Forces and potentials from energy bounds for ¹Σg⁺, ³Σu⁺ and ¹Σu⁺ in C₂¹⁰⁺ at R = 1.5 bohr

Two electrons move in the continuum around fixed nuclei: C(1) and C(2) are a distance R apart, where R = 1.5. In atomic units Ĥ = h₁ + h₂ + 1/r₁₂, with h = −∇²/2 − 6/r_C(1) − 6/r_C(2). Energies omit the nuclear repulsion, 36/1.5 = 24. The point group is D∞h, of whose rotations about the z axis only multiples of 45° are used to sort the states. In each of the sectors ¹Σg⁺ (totally symmetric), ³Σu⁺ (transforming like z) and ¹Σu⁺, the levels are E₀ ≤ E₁ ≤ …, with each multiplet counted once. What does an enclosure of E₀ prove about the exact state?

Bounds are rounded outwards (lower ones and ρ down, upper ones up), and the factor 2λ + 2c − s is rounded up. Relative widths come from the printed numbers.

Certified lower bounds on the levels of h include −22.044 (1σg), −21.985 (1σu), −10.301 (2σg) and −7.647 (3σg). Their sums bound the levels of Ĥ, as the repulsion is positive. Bazley's projection, 1/r₁₂ ≥ (Q r₁₂ Q)⁻¹ with Q spanned by the pairs of 25 orbitals, restores part of it:

sector | some low configurations without repulsion | Bazley's E₀ ≥ | Bazley's E₁ ≥
¹Σg⁺ | (1σg)² −44.088, (1σu)² −43.970, 1σg 2σg −32.345 | −43.357 | −40.827
³Σu⁺ | 1σg 1σu −44.029, 1σu 2σg −32.286, 1σu 3σg −29.632 | −43.355 | −31.166
¹Σu⁺ | 1σg 1σu −44.029, 1σu 2σg −32.286, 1σu 3σg −29.632 | −40.829 | −31.066

A normalized ψ of K correlated Gaussians has λ = ⟨Ĥ⟩ and r = (Ĥ − λ)ψ. Even with half its kinetic energy, h is certified to stay above −48. So with T the electrons' kinetic energy and any s > 0, Ĥ + c ≥ (T + s)/2 for c = 96 + s/2. Given ρ ≤ E₁ and μ ≥ ⟨r|(Ĥ + c)⁻¹|r⟩, the weighted Temple inequality bounds λ − E₀ by ε = μ(ρ + c)/(ρ − λ). Where Bazley's bound on E₀ is closer, ε is the distance to that. The part χ of ψ orthogonal to the exact state lies above ρ and has ⟨χ|Ĥ − E₀|χ⟩ ≤ ε, so ‖χ‖² ≤ b = ε/(ρ − λ) and ⟨χ|T|χ⟩ ≤ τ = 2ε + (2λ + 2c − s)b. By hydrogen's inequality ⟨χ|1/r|χ⟩ ≤ ‖χ‖‖∇χ‖, its 1/r₁₂ is at most √(bτ), and its Σ1/r over both electrons twice that. For an operator A ≥ 0, √⟨A⟩ obeys the triangle inequality, so the exact mean lies between the two values (√⟨ψ|A|ψ⟩ ± √⟨χ|A|χ⟩)², once the larger is divided by 1 − b. Each step is rounded outwards, with μ covering the rounding of λ, and each ± has one more unit in its last digit for the rounding of the root before it.

¹Σg⁺ has ρ = −40.83, s = 20 and c = 106. Some smaller bases give:

K | λ | μ | ε | b | τ | √(T in ψ) ± √τ | exact T
16 | −43.3514 | 0.00414 | 0.0056 | 0.00223 | 0.247 | 5.994 ± 0.498 | [30, 43]
32 | −43.35299 | 0.000228 | 0.00401 | 0.00159 | 0.176 | 5.994 ± 0.421 | [31, 42]
64 | −43.353081 | 1.15×10⁻⁵ | 0.000298 | 0.000119 | 0.0132 | 5.994 ± 0.116 | [34.5, 37.4]

At K = 128 (7.5 s), λ = −43.3530851 and μ = 1.58×10⁻⁶. Rounding up, ε = 0.0000409, b = 0.0000409/2.5230851 = 1.63×10⁻⁵, τ = 2·0.0000409 + 105.30·1.63×10⁻⁵ = 0.00180 and √(bτ) = 0.000172.

A | mean in ψ | its root ± √(bound in χ) | exact mean | relative width
T | 35.92317 | 5.9936 ± 0.0426 | [35.4, 36.5] | 3.1%
1/r₁₂ | 0.67547 | 0.8219 ± 0.0133 | [0.653, 0.698] | 6.7%
Σ1/r_C(1) | 6.66264 | 2.5812 ± 0.0187 | [6.56, 6.76] | 3.0%

³Σu⁺ has ρ = −31.17, s = 20 and c = 106. Some smaller bases give:

K | λ | μ | ε | b | τ | √(T in ψ) ± √τ | exact T
8 | −43.340 | 0.0268 | 0.015 | 0.00124 | 0.161 | 5.995 ± 0.403 | [31.2, 41.0]
16 | −43.3507 | 0.00200 | 0.0043 | 0.000354 | 0.0459 | 5.995 ± 0.216 | [33.3, 38.6]
32 | −43.351544 | 9.53×10⁻⁵ | 0.000586 | 4.82×10⁻⁵ | 0.00625 | 5.9954 ± 0.0792 | [35.0, 37.0]

At K = 64 (2.5 s), λ = −43.3515804 and μ = 5.45×10⁻⁶. Rounding up, ε = 0.0000335, b = 0.0000335/12.1815804 = 2.76×10⁻⁶, τ = 2·0.0000335 + 105.30·2.76×10⁻⁶ = 0.000358 and √(bτ) = 3.15×10⁻⁵.

A | mean in ψ | its root ± √(bound in χ) | exact mean | relative width
T | 35.94530 | 5.9954 ± 0.0191 | [35.71, 36.18] | 1.3%
1/r₁₂ | 0.674176 | 0.82108 ± 0.00563 | [0.664, 0.684] | 3.0%
Σ1/r_C(1) | 6.664255 | 2.58152 ± 0.00795 | [6.623, 6.706] | 1.2%

¹Σu⁺ has ρ = −31.07, s = 20 and c = 106. Some smaller bases give:

K | λ | μ | ε | b | τ | √(T in ψ) ± √τ | exact T
16 | −40.4388 | 0.00568 | 0.0455 | 0.00486 | 0.632 | 5.684 ± 0.796 | [23, 43]
32 | −40.44112 | 0.000515 | 0.00412 | 0.000440 | 0.0572 | 5.683 ± 0.241 | [29.6, 35.2]
64 | −40.441318 | 2.71×10⁻⁵ | 0.000217 | 2.32×10⁻⁵ | 0.00302 | 5.6834 ± 0.0551 | [31.6, 33.0]

At K = 128 (6.6 s), λ = −40.4413271 and μ = 2.50×10⁻⁶. Rounding up, ε = 0.0000200, b = 0.0000200/9.3713271 = 2.14×10⁻⁶, τ = 2·0.0000200 + 111.12·2.14×10⁻⁶ = 0.000278 and √(bτ) = 2.44×10⁻⁵.

A | mean in ψ | its root ± √(bound in χ) | exact mean | relative width
T | 32.30059 | 5.6834 ± 0.0168 | [32.11, 32.50] | 1.2%
1/r₁₂ | 3.428474 | 1.85161 ± 0.00495 | [3.410, 3.447] | 1.1%
Σ1/r_C(1) | 6.347532 | 2.51943 ± 0.00700 | [6.312, 6.383] | 1.1%

The total energy E is E₀ ∈ [λ − ε, λ] plus the centres' own 24. The virial theorem gives the force on a uniform stretch, −R dE/dR = E + ⟨T⟩:

state | E | E + ⟨T⟩ | dE/dR | the frame tends to
¹Σg⁺ | [−19.3532, −19.3530] | [16.0468, 17.1470] | [−11.44, −10.69] | expand
³Σu⁺ | [−19.3517, −19.3515] | [16.3583, 16.8285] | [−11.22, −10.90] | expand
¹Σu⁺ | [−16.4414, −16.4413] | [15.6686, 16.0587] | [−10.71, −10.44] | expand

The exact means are ordered (with overlapping ones in braces) as follows.
T: ¹Σu⁺ < {¹Σg⁺, ³Σu⁺}
1/r₁₂: {¹Σg⁺, ³Σu⁺} < ¹Σu⁺
Σ1/r_C(1): ¹Σu⁺ < {¹Σg⁺, ³Σu⁺}